Magnetization steps of spins 1 on a pair of 6-rings joined through a linking site

All 13 sites have spin s = 1. H = Σ J Sᵢ·Sⱼ over 14 bonds:
J = 1 on 1–2, 1–6, 1–13, 2–3, 3–4, 4–5, 5–6, 7–8, 7–12, 7–13, 8–9, 9–10, 10–11, 11–12
Bound the lowest energy E(S) of each total spin. With M the total Sᶻ, which M are provably the ground state's in H − hM?

Bounds on E(S) are rounded outwards (lower ones down, upper ones up), and the largest ε is rounded up. Gaps, steps and percentages come from the printed numbers.

The polarized state has E(13) = 14×1 = 14. A magnon Σ uᵢS⁻ᵢ lowers this by ε if εuᵢ = Σⱼ J sⱼ(uᵢ − uⱼ). Here Σⱼ J sⱼ is 3 on {1,7} and 2 on {2…6,8…13}, which leads to ε(ε − 1)²(ε − 2)(ε − 3)²(ε³ − 9ε² + 23ε − 13)(ε⁴ − 9ε³ + 25ε² − 21ε + 2) = 0. The largest ε is the top root of ε³ − 9ε² + 23ε − 13, just under 4.6752. With each spin split into 2s spins 1/2, magnons are bosons whose hard cores and SᶻSᶻ repulsion (J > 0) only raise the energy, so E(13 − k) ≥ 14 − 4.6752k, and ε is the saturation field.

For S = 4, split H − 2M into solvable pieces, whose minima add up to a lower bound. S(A) sums the spins on the sites A, and a ⊗ b → c gives the sizes of two spins and of their sum. M′ is a piece's own M:
  (1/3) S₁·S₂ − (1/3)M′ is least at 1 ⊗ 1 → 0: (1/3)×(−2) − (1/3)×0 = −2/3; likewise S₁·S₆, S₇·S₈ and S₇·S₁₂
  (1/3) S₁·S₁₃ − (1/3)M′ is least at 1 ⊗ 1 → 0: (1/3)×(−2) − (1/3)×0 = −2/3; likewise S₇·S₁₃
  S₂·S₃ − M′ is least at 1 ⊗ 1 → 0: −2 − 1×0 = −2; likewise S₅·S₆, S₈·S₉ and S₁₁·S₁₂
  S₃·S₄ − M′ is least at 1 ⊗ 1 → 0: −2 − 1×0 = −2; likewise S₄·S₅, S₉·S₁₀ and S₁₀·S₁₁
  (1/6) S₁·S(2,6) − (1/3)M′ is least at 1 ⊗ 2 → 1: (1/6)×(−3) − (1/3)×1 = −5/6; likewise S₇·S(8,12)
  (1/6) S₁·S(2,13) − (1/3)M′ is least at 1 ⊗ 2 → 1: (1/6)×(−3) − (1/3)×1 = −5/6; likewise S₁·S(6,13), S₇·S(8,13) and S₇·S(12,13)
  (1/3) S₁·S(2,6,13) is least at 1 ⊗ 3 → 2: (1/3)×(−4) = −4/3; likewise S₇·S(8,12,13)
Bonds in several pieces get their full J: 2×1/3 + 2×1/6 = 1 on 1–2, 1–13 (and bonds equivalent by symmetry). The pieces' fields total 6×1/3 = 2 on 1, 7, 13; 1 + 3×1/3 = 2 on 2, 6, 8, 12; 2×1 = 2 on 3, 4, 5, 9, 10, 11. The sum is −4×2/3 − 2×2/3 − 4×2 − 4×2 − 2×5/6 − 4×5/6 − 2×4/3 = −83/3, so at M = S, E(S) ≥ −83/3 + 2S.

A moment bound minimizes ⟨H⟩ requiring only ⟨O†O⟩ ≥ 0 for spin polynomials O of a given degree (at degree 3, scalars and vectors on connected sites), and that S² acts as S(S+1) in the moments used. From degree 2 it also uses two facts about a sector's lowest state: ⟨[H, Sᵢ·Sⱼ×Sₖ]⟩ = 0, and ⟨[O, [H, O]]⟩ ≥ 0 for O = Σ c Sᵢ·Sⱼ. At S = 4 the sizes are 23 (<0.1 s), 632 (0.8 s) and 1136 (2 s) moments. Certified bounds on E(S), with the pieces retuned for each S:
S | multiplets | magnons ≥ | pieces ≥ | degree 1 ≥ | degree 2 ≥ | degree 3 ≥ | trial ≤
12 | 12 | 9.324 | 9.111 | −2.992 | 9.099 | 9.322 | 9.325
11 | 78 | 4.649 | 4.222 | −6.968 | 4.688 | 4.983 | 5.027
10 | 351 | −0.026 | 0.000 | −10.596 | 0.671 | 1.038 | 1.176
9 | 1209 | −4.701 | −4.000 | −13.879 | −2.982 | −2.610 | −2.463
8 | 3354 | −9.376 | −8.000 | −16.817 | −6.277 | −5.937 | −5.741
7 | 7722 | −14.052 | −12.000 | −19.412 | −9.213 | −8.907 | −8.715
6 | 15,015 | −18.727 | −15.500 | −21.668 | −11.786 | −11.517 | −11.279
5 | 24,882 | −23.402 | −17.667 | −23.588 | −13.992 | −13.759 | −13.574
4 | 35,178 | −28.077 | −19.667 | −25.176 | −15.831 | −15.630 | −15.402
3 | 42,042 | −32.752 | −20.000 | −26.437 | −17.305 | −17.134 | −16.959
2 | 41,262 | −37.428 | −20.000 | −27.377 | −18.408 | −18.270 | −18.091
1 | 30,537 | −42.103 | −20.000 | −28.001 | −19.083 | −18.992 | −18.958
0 | 11,298 | −46.778 | −20.000 | −26.722 | −18.629 | −18.487 | −18.408

Relative to the spectrum's width, about 14 + 18.958 = 32.958, the worst gaps to the trial energies are 86% for magnons (at S = 0), 13% for pieces (at S = 4), 37% for degree 1 (at S = 12), 1.6% for degree 2 (at S = 8) and 0.72% for degree 3 (at S = 6).

M = S is lowest wherever its trial energy − hS is below the lower bound − hS′ of every other spin S′. That proves these steps below saturation:
  M = 1 between h = 0 and −18.27 + 18.958 = 0.688
  M = 2 between h = −18.091 + 18.992 = 0.901 and −17.134 + 18.091 = 0.957
  M = 3 between h = −16.959 + 18.27 = 1.311 and −15.63 + 16.959 = 1.329
  M = 5 between h = −13.574 + 15.63 = 2.056 and −11.517 + 13.574 = 2.057
  M = 9 between h = −2.463 + 5.937 = 3.474 and 1.038 + 2.463 = 3.501
  M = 10 between h = 1.176 + 2.61 = 3.786 and 4.983 − 1.176 = 3.807
  M = 11 between h = 5.027 − 1.038 = 3.989 and 9.324 − 5.027 = 4.297
  M = 12 between h = 9.325 − 4.983 = 4.342 and 14 − 9.325 = 4.675
The widest of these, at 1/13 of the full M, spans 15% of the saturation field. With the upper and lower bounds swapped, the same test shows that S = 0 is never lowest at any h ≥ 0. The table leaves M = 4, 6, 7 and 8 undecided. The graph is bipartite, so Lieb–Mattis gives S = 1 at h = 0 without any numerics.